Contact forces on a line: energy bounds for AAB, AAAB, AAAAB and AAAAAB with masses 1 : 2

Particles on a continuous line, at zero total momentum, have H = Σpᵢ²/2mᵢ − Σgᵢⱼ δ(xᵢ − xⱼ), with ħ = 1, masses m_A = 1 and m_B = 2, and couplings g_AA = 1 and g_AB = 1. Like particles are bosons. Bound the bottom E of the spectrum of AAB, AAAB, AAAAB and AAAAAB, and test its stability.

Bounds given as decimals are rounded outwards (lower ones down, upper ones up), and decimal values of ε down. Percentages come from the printed numbers.

Pairs. If the kinetic energy is shared out as Σaᵢⱼpᵢⱼ², with pᵢⱼ conjugate to xᵢ − xⱼ, each attractive pair contributes at least −g²/4a. With μ the reduced mass, the naive a = 1/[2μ(N − 1)], for N particles, drops the pairs' overall motion, and Hall and Post's a = (mᵢ + mⱼ)/(2μΣm) does not. Their optimized version also mixes spectators' momenta into each pᵢⱼ (particles are numbered alphabetically). Percentages are gaps to the best upper bound, relative to its size.
For AAB, the attractive pairs AA and AB get a = (1/2, 3/8) and E ≥ −1/2 + 2 × (−2/3) = −11/6 (50%), or a = (1/2, 9/16) and E ≥ −1/2 + 2 × (−4/9) = −25/18 (14%). With p₁₂ = (p₁ − p₂)/2 and p₁₃ = (p₁ − p₃)/2 − (1/8)p₂, the shares can be a = (0.5867, 0.5289), rounded down, and E ≥ −1.372 (12%).
For AAAB, the attractive pairs AA and AB get a = (1/3, 1/4) and E ≥ 3 × (−3/4) + 3 × (−1) = −21/4 (80%), or a = (2/5, 9/20) and E ≥ 3 × (−5/8) + 3 × (−5/9) = −85/24 (22%). With p₁₂ = (p₁ − p₂)/2 and p₁₄ = (p₁ − p₄)/2 − (1/8)(p₂ + p₃), the shares can be a = (0.4540, 0.4081), rounded down, and E ≥ −3.490 (20%).
For AAAAB, the attractive pairs AA and AB get a = (1/4, 3/16) and E ≥ 6 × (−1) + 4 × (−4/3) = −34/3 (100%), or a = (1/3, 3/8) and E ≥ 6 × (−3/4) + 4 × (−2/3) = −43/6 (27%). With p₁₂ = (p₁ − p₂)/2 and p₁₅ = (p₁ − p₅)/2 − (1/8)(p₂ + p₃ + p₄), the shares can be a = (0.37024, 0.33217), rounded down, and E ≥ −7.062 (25%).
For AAAAAB, the attractive pairs AA and AB get a = (1/5, 3/20) and E ≥ 10 × (−5/4) + 5 × (−5/3) = −125/6 (115%), or a = (2/7, 9/28) and E ≥ 10 × (−7/8) + 5 × (−7/9) = −455/36 (30%). With p₁₂ = (p₁ − p₂)/2 and p₁₆ = (p₁ − p₆)/2 − (1/8)(p₂ + p₃ + p₄ + p₅), the shares can be a = (0.3125, 0.2800), rounded down, and E ≥ −12.465 (28%).

Orderings. Cut space into the orderings of the particles, and split each contact's g into shares y and y′ for the two orderings that meet there. In one ordering, give the particles numbers u that step up by y from left to right. Completing the squares |∂ᵢΨ + 2mᵢuᵢΨ|², with Σmu shifted to 0, absorbs those shares and leaves the energy ε = −2[Σmu² − (Σmu)²/Σm], so E ≥ min ε. One choice is y = g/2. Another is Barta's, 2mᵢuᵢ = −∂ᵢ ln ψ for ψ = exp(−Σκᵢⱼ|xᵢ − xⱼ|) with κ = μg, and then ε is ψ's local energy. Mirror images are counted together.
For AAB, κ = 1/2 (AA) and 2/3 (AB).
ordering | ε for y = g/2 | 2mu from ψ | its ε
AAB | −11/8 | −7/6, −1/6, 4/3 | −41/36
ABA | −1 | −7/6, 0, 7/6 | −49/36
Halving is limited by AAB, where u = (0, 1/2, 1) and E ≥ −2[9/4 − (5/2)²/4] = −11/8 (13%). Barta's choice is limited by ABA, and gives E ≥ −49/36 (11%).
For AAAB, κ = 1/2 (AA) and 2/3 (AB).
ordering | ε for y = g/2 | 2mu from ψ | its ε
AAAB | −17/5 | −5/3, −2/3, 1/3, 2 | −8/3
AABA | −13/5 | −5/3, −2/3, 2/3, 5/3 | −28/9
Halving is limited by AAAB, where u = (0, 1/2, 1, 3/2) and E ≥ −2[23/4 − (9/2)²/5] = −17/5 (17%). Barta's choice is limited by AABA, and gives E ≥ −28/9 (6.8%).
For AAAAB, κ = 1/2 (AA) and 2/3 (AB).
ordering | ε for y = g/2 | 2mu from ψ | its ε
AAAAB | −20/3 | −13/6, −7/6, −1/6, 5/6, 8/3 | −31/6
AAABA | −65/12 | −13/6, −7/6, −1/6, 4/3, 13/6 | −35/6
AABAA | −5 | −13/6, −7/6, 0, 7/6, 13/6 | −109/18
Halving is limited by AAAAB, where u = (0, 1/2, 1, 3/2, 2) and E ≥ −2[23/2 − 7²/6] = −20/3 (18%). Barta's choice is limited by AABAA, and gives E ≥ −109/18 (7.0%).
For AAAAAB, κ = 1/2 (AA) and 2/3 (AB).
ordering | ε for y = g/2 | 2mu from ψ | its ε
AAAAAB | −80/7 | −8/3, −5/3, −2/3, 1/3, 4/3, 10/3 | −80/9
AAAABA | −68/7 | −8/3, −5/3, −2/3, 1/3, 2, 8/3 | −88/9
AAABAA | −62/7 | −8/3, −5/3, −2/3, 2/3, 5/3, 8/3 | −92/9
Halving is limited by AAAAAB, where u = (0, 1/2, 1, 3/2, 2, 5/2) and E ≥ −2[20 − 10²/7] = −80/7 (18%). Barta's choice is limited by AAABAA, and gives E ≥ −92/9 (5.3%).

Best shares. Maximizing min ε, with y + y′ ≥ g at each contact, is a convex problem, whose solution is rounded here. The last column compares its multipliers with the orderings' probabilities in the best one-term trial state shown below, each rounded so that they add up to 1. For AAB:
ordering | y | ε | probability
AAB | 0.5, 0.447 | −1.222 | 0.613 / 0.636
ABA | 0.553, 0.553 | −1.224 | 0.387 / 0.364
So E ≥ −1.224, and with six decimals in y, E ≥ −1.2223 (0.11%, 0.04 s).
For AAAB:
ordering | y | ε | probability
AAAB | 0.5, 0.5, 0.394 | −2.919 | 0.423 / 0.432
AABA | 0.5, 0.5, 0.606 | −2.915 | 0.577 / 0.568
So E ≥ −2.919, and with six decimals in y, E ≥ −2.9163 (0.13%, 0.01 s).
For AAAAB:
ordering | y | ε | probability
AAAAB | 0.5, 0.5, 0.5, 0.339 | −5.663 | 0.313 / 0.329
AAABA | 0.5, 0.5, 0.446, 0.661 | −5.664 | 0.445 / 0.438
AABAA | 0.5, 0.554, 0.554, 0.5 | −5.672 | 0.242 / 0.233
So E ≥ −5.672, and with six decimals in y, E ≥ −5.6651 (0.11%, 0.02 s).
For AAAAAB:
ordering | y | ε | probability
AAAAAB | 0.5, 0.5, 0.5, 0.5, 0.285 | −9.718 | 0.244 / 0.255
AAAABA | 0.5, 0.5, 0.5, 0.393, 0.715 | −9.724 | 0.354 / 0.352
AAABAA | 0.5, 0.5, 0.5, 0.607, 0.5 | −9.716 | 0.402 / 0.393
So E ≥ −9.724, and with six decimals in y, E ≥ −9.7189 (0.093%, 0.02 s).

Upper bounds. The state exp(−Σ c × gap between neighbours) is continuous if each rate c depends only on the two groups that the gap separates, and an ordering then has weight Π1/c, as does its mirror image.
For AAB, ψ has c = 7/6 (A|AB) and 4/3 (B|AA), and the weighted mean of its ε gives E ≤ −1.219. A sum of six such terms gives −1.2209 (0.06 s).
For AAAB, ψ has c = 5/3 (A|AAB), 2 (B|AAA) and 7/3 (AA|AB), and the weighted mean of its ε gives E ≤ −32/11. Rates (1.6, 2.1, 2.3) give −2.9097, and a sum of six such terms gives −2.9125 (0.4 s).
For AAAAB, ψ has c = 13/6 (A|AAAB), 8/3 (B|AAAA), 10/3 (AA|AAB) and 7/2 (AB|AAA), and the weighted mean of its ε gives E ≤ −373/66. Rates (2.1, 2.8, 3.3, 3.5) give −5.6560, and a sum of six such terms gives −5.6590 (1.1 s).
For AAAAAB, ψ has c = 8/3 (A|AAAAB), 10/3 (B|AAAAA), 13/3 (AA|AAAB), 14/3 (AB|AAAA) and 5 (AAA|AAB), and the weighted mean of its ε gives E ≤ −320/33. Rates (2.6, 3.6, 4.3, 4.8, 5) give −9.7053, and a sum of six such terms gives −9.7099 (2.8 s).

Result. The same method bounds the fragments, whose energies are the break-up thresholds. For AAB, −1.2223 ≤ E ≤ −1.2209. The thresholds obey E(AB) ≥ −1/3 and E(AA) ≥ −1/4, so AAB is stable by at least 0.88. For AAAB, −2.9163 ≤ E ≤ −2.9125. The thresholds obey E(AAB) ≥ −1.2223, E(AAA) ≥ −1.0000 and E(AB) + E(AA) ≥ −0.5834, so AAAB is stable by at least 1.6. For AAAAB, −5.6651 ≤ E ≤ −5.6590. The thresholds obey E(AAAB) ≥ −2.9163, E(AAAA) ≥ −2.5000, E(AAB) + E(AA) ≥ −1.4723 and E(AAA) + E(AB) ≥ −1.3334, so AAAAB is stable by at least 2.7. For AAAAAB, −9.7189 ≤ E ≤ −9.7099. The thresholds obey E(AAAAB) ≥ −5.6651, E(AAAAA) ≥ −5.0000, E(AAAB) + E(AA) ≥ −3.1663 and E(AAAA) + E(AB) ≥ −2.8334, and the rest are no lower than the last, so AAAAAB is stable by at least 4.0.